A quantum dot of 22 unit cubes in three layers

Layer 1:
· · · · · ·
· · · A B ·
· C D E F G
H I J K · ·
· L · · · ·

Layer 2:
· · · · M ·
· · · N O ·
· · · P Q ·
· · · R S ·
· · · T U ·

Layer 3:
· · · · · ·
· · · · · ·
· · · V · ·
· · · · · ·
· · · · · ·

Layers are stacked along z, with x to the right and y up the page. Bound the lowest eigenvalue λ of the continuum −∇² in the union of A to V, with ψ = 0 on its surface. How much does λ rise when one cube is removed?

Bounds, including those on each rise, are rounded outwards (lower ones down, upper ones up). Gaps and rises come from the printed bounds.

Enlarging the dot lowers λ, so the enclosing 6×5×3 box gives λ ≥ π²(1/36 + 1/25 + 1/9) ≥ 1.765. The ball of the same volume 22, with a radius just under 1.7383, lies lower too (Faber–Krahn), so λ ≥ π²/1.7383² ≥ 3.266. Along a wall-to-wall chord of length ℓ, the kinetic energy is at least π²/ℓ² per unit probability. Summed over the axis-parallel chords through a point, 1/ℓ² is 1/25 + 1/9 + 1/9 = 59/225 in E; 1/16 + 1/9 + 1/4 = 61/144 in K and P; 1/25 + 1/4 + 1/4 = 27/50 in F, O and Q; 1/16 + 1/4 + 1/4 = 9/16 in N and R; 1/9 + 1/4 + 1/4 = 11/18 in A; 1/4 + 1/4 + 1/4 = 3/4 in B; and no less in C, D, G, H, I, J, L, M, S, T, U and V. So λ ≥ 59π²/225 ≥ 2.588.

A plane section, which costs at least its own lowest level (certified separately), can replace two of the chords. Each cube then pays for its section and for the chord normal to it.

normal | sections and their lower bounds | a cheapest cube | λ ≥
x | AEKNPRTV 3.20; BFMOQSU 4.48; CIL 10.96; DJ 12.33; G, H 19.73 | E: 3.20 + π²/25 | 3.59
y | CDEFGPQV 4.29; ABNO 4.93; HIJKRS 8.50; TU 12.33; L, M 19.73 | Q: 4.29 + π²/25 | 4.68
z | ABCDEFGHIJKL 3.04; MNOPQRSTU 3.05; V 19.73 | E: 3.04 + π²/9 | 4.13

The inscribed 2×2×2 box ABEFNOPQ gives λ ≤ 3π²/4 ≤ 7.403. A better trial state mixes the normalized ground states of four boxes, each extended by zero: u₁ on ABEFNOPQ (2×2×2, level 7.403), u₂ on NOPQRSTU (2×4×1, level 12.96), u₃ on AEKNPR (1×3×2, level 13.44) and u₄ on CDEIJK (3×2×1, level 13.44). Where they overlap, (∫uᵢuⱼ, ∫∇uᵢ·∇uⱼ) is (0.360, 2.00) for u₁u₂; (0.486, 2.94) for u₁u₃; (0.0356, −0.124) for u₁u₄; (0.321, 1.79) for u₂u₃; (0.174, 0.812) for u₃u₄. These are rounded to the safe side, and ψ = 20u₁ + 2u₂ + 2u₃ + u₄ has ∫ψ² ≥ 481.368 and ∫|∇ψ|² ≤ 3488.048, so λ ≤ 7.247.

Hersch's method gives each shared face its own number p, and adds p∫ψ² over that face to the energy on one side and −p∫ψ² on the other, which changes nothing in total. Each cube then separates into intervals with these Robin coefficients at their ends (∞ at walls), and λ is at least the lowest cube's level. The table gives each interval's two coefficients and its ground state, with rounded constants and coordinates measured within the cube, and adds up the exact levels, each rounded down.

cube | x ends: ground state | y | z | level ≥
A | (∞, −0.1): sin(1.50x) | (−0.5, ∞): sin(1.17(1−y)) | (∞, 0): sin(πz/2) | 2.26 + 1.35 + 2.46 = 6.07
B | (0.1, ∞): sin(1.63(1−x)) | (−0.5, ∞): sin(1.17(1−y)) | (∞, −0.2): sin(1.43z) | 2.66 + 1.35 + 2.05 = 6.06
C | (∞, −2.5): sinh(2.46x) | (−0.1, ∞): sin(1.50(1−y)) | (∞, ∞): sin(πz) | −6.08 + 2.26 + 9.86 = 6.04
D | (2.5, −2.7): cosh(2.70x + 1.6) | (0.6, ∞): sin(1.88(1−y)) | (∞, ∞): sin(πz) | −7.30 + 3.53 + 9.86 = 6.09
E | (2.7, 0.5): sin(1.42x + 0.49) | (1.3, 0.5): cos(1.21y − 0.82) | (∞, 0.1): sin(1.63z) | 2.02 + 1.46 + 2.66 = 6.14
F | (−0.5, 3.7): sin(0.799(1−x) + 0.21) | (∞, 0.5): sin(1.84y) | (∞, −0.2): sin(1.43z) | 0.63 + 3.37 + 2.05 = 6.05
G | (−3.7, ∞): sinh(3.70(1−x)) | (∞, ∞): sin(πy) | (∞, ∞): sin(πz) | −13.66 + 9.86 + 9.86 = 6.06
H | (∞, −3.7): sinh(3.70x) | (∞, ∞): sin(πy) | (∞, ∞): sin(πz) | −13.66 + 9.86 + 9.86 = 6.06
I | (3.7, −2.3): sinh(2.29x + 0.72) | (3.7, 0.1): sin(1.31y + 0.34) | (∞, ∞): sin(πz) | −5.24 + 1.70 + 9.86 = 6.32
J | (2.3, −2.2): sinh(2.20x + 1.9) | (∞, −0.6): sin(1.05y) | (∞, ∞): sin(πz) | −4.84 + 1.10 + 9.86 = 6.12
K | (2.2, ∞): sin(2.33(1−x)) | (∞, −1.3): sinh(0.978y) | (∞, −0.4): sin(1.26z) | 5.41 − 0.96 + 1.59 = 6.04
L | (∞, ∞): sin(πx) | (∞, −3.7): sinh(3.70y) | (∞, ∞): sin(πz) | 9.86 − 13.66 + 9.86 = 6.06
M | (∞, ∞): sin(πx) | (−3.7, ∞): sinh(3.70(1−y)) | (∞, ∞): sin(πz) | 9.86 − 13.66 + 9.86 = 6.06
N | (∞, 0): sin(πx/2) | (−0.6, ∞): sin(1.05(1−y)) | (0, ∞): cos(πz/2) | 2.46 + 1.10 + 2.46 = 6.02
O | (0, ∞): cos(πx/2) | (−0.4, 3.7): sin(0.916(1−y) + 0.24) | (0.2, ∞): sin(1.69(1−z)) | 2.46 + 0.83 + 2.85 = 6.14
P | (∞, 0.4): sin(1.79x) | (1.2, 0.6): cos(1.23y − 0.77) | (−0.1, 3.7): sin(1.18(1−z) + 0.31) | 3.20 + 1.50 + 1.38 = 6.08
Q | (−0.4, ∞): sin(1.26(1−x)) | (1.8, 0.4): cos(1.26y − 0.96) | (0.2, ∞): sin(1.69(1−z)) | 1.59 + 1.59 + 2.85 = 6.03
R | (∞, 1.1): sin(2.06x) | (2.8, −1.2): sinh(1.08y + 0.41) | (0.4, ∞): sin(1.79(1−z)) | 4.24 − 1.18 + 3.20 = 6.26
S | (−1.1, ∞): sinh(0.553(1−x)) | (2, −1.8): sinh(1.79y + 1.5) | (∞, ∞): sin(πz) | −0.31 − 3.23 + 9.86 = 6.32
T | (∞, 1): sin(2.03x) | (∞, −2.8): sinh(2.78y) | (∞, ∞): sin(πz) | 4.11 − 7.72 + 9.86 = 6.25
U | (−1, ∞): (1−x) | (∞, −2): sinh(1.92y) | (∞, ∞): sin(πz) | −3.67 + 9.86 = 6.19
V | (∞, ∞): sin(πx) | (∞, ∞): sin(πy) | (−3.7, ∞): sinh(3.70(1−z)) | 9.86 + 9.86 − 13.66 = 6.06

Hence λ ≥ 6.02, set by N, which beats the planes' 4.68. Subdividing tightens this. Each row below uses the optimal p on its grid for the lower bound, and Rayleigh–Ritz with piecewise triquadratic functions for the upper one. Graded parts grow as 1:3:5 from both ends.

parts per side | numbers p | functions | lower | upper | gap/upper | time
1 | 31 | 65 | 6.11 | 6.78 | 9.9% | 10 ms
2 equal | 388 | 907 | 6.29 | 6.66 | 5.6% | 70 ms
4 equal | 3664 | 9143 | 6.44 | 6.62 | 2.7% | 0.7 s
4 graded | 3664 | 9143 | 6.49 | 6.61 | 1.8% | 0.6 s
6 graded | 12996 | 33155 | 6.539 | 6.597 | 0.88% | 9.5 s

Removing a cube can only raise λ. The same method encloses the new level, here for seven of the cubes, favouring the well-occupied ones, beside the (uncertified) probability that each held before. Rises are measured from [6.539, 6.597].

removed | probability | lower | upper | rise
B | 8.3% | 7.99 | 8.29 | 21% to 27%
E | 16% | 9.48 | 9.80 | 43% to 50%
F, which cuts off G | 11% | 8.91 | 9.24 | 35% to 42%
K | 1.3% | 6.814 | 6.899 | 3.2% to 5.6%
O, which cuts off M | 9.2% | 8.08 | 8.40 | 22% to 29%
P, which cuts off V | 18% | 9.81 | 10.11 | 48% to 55%
Q | 14% | 9.28 | 9.60 | 40% to 47%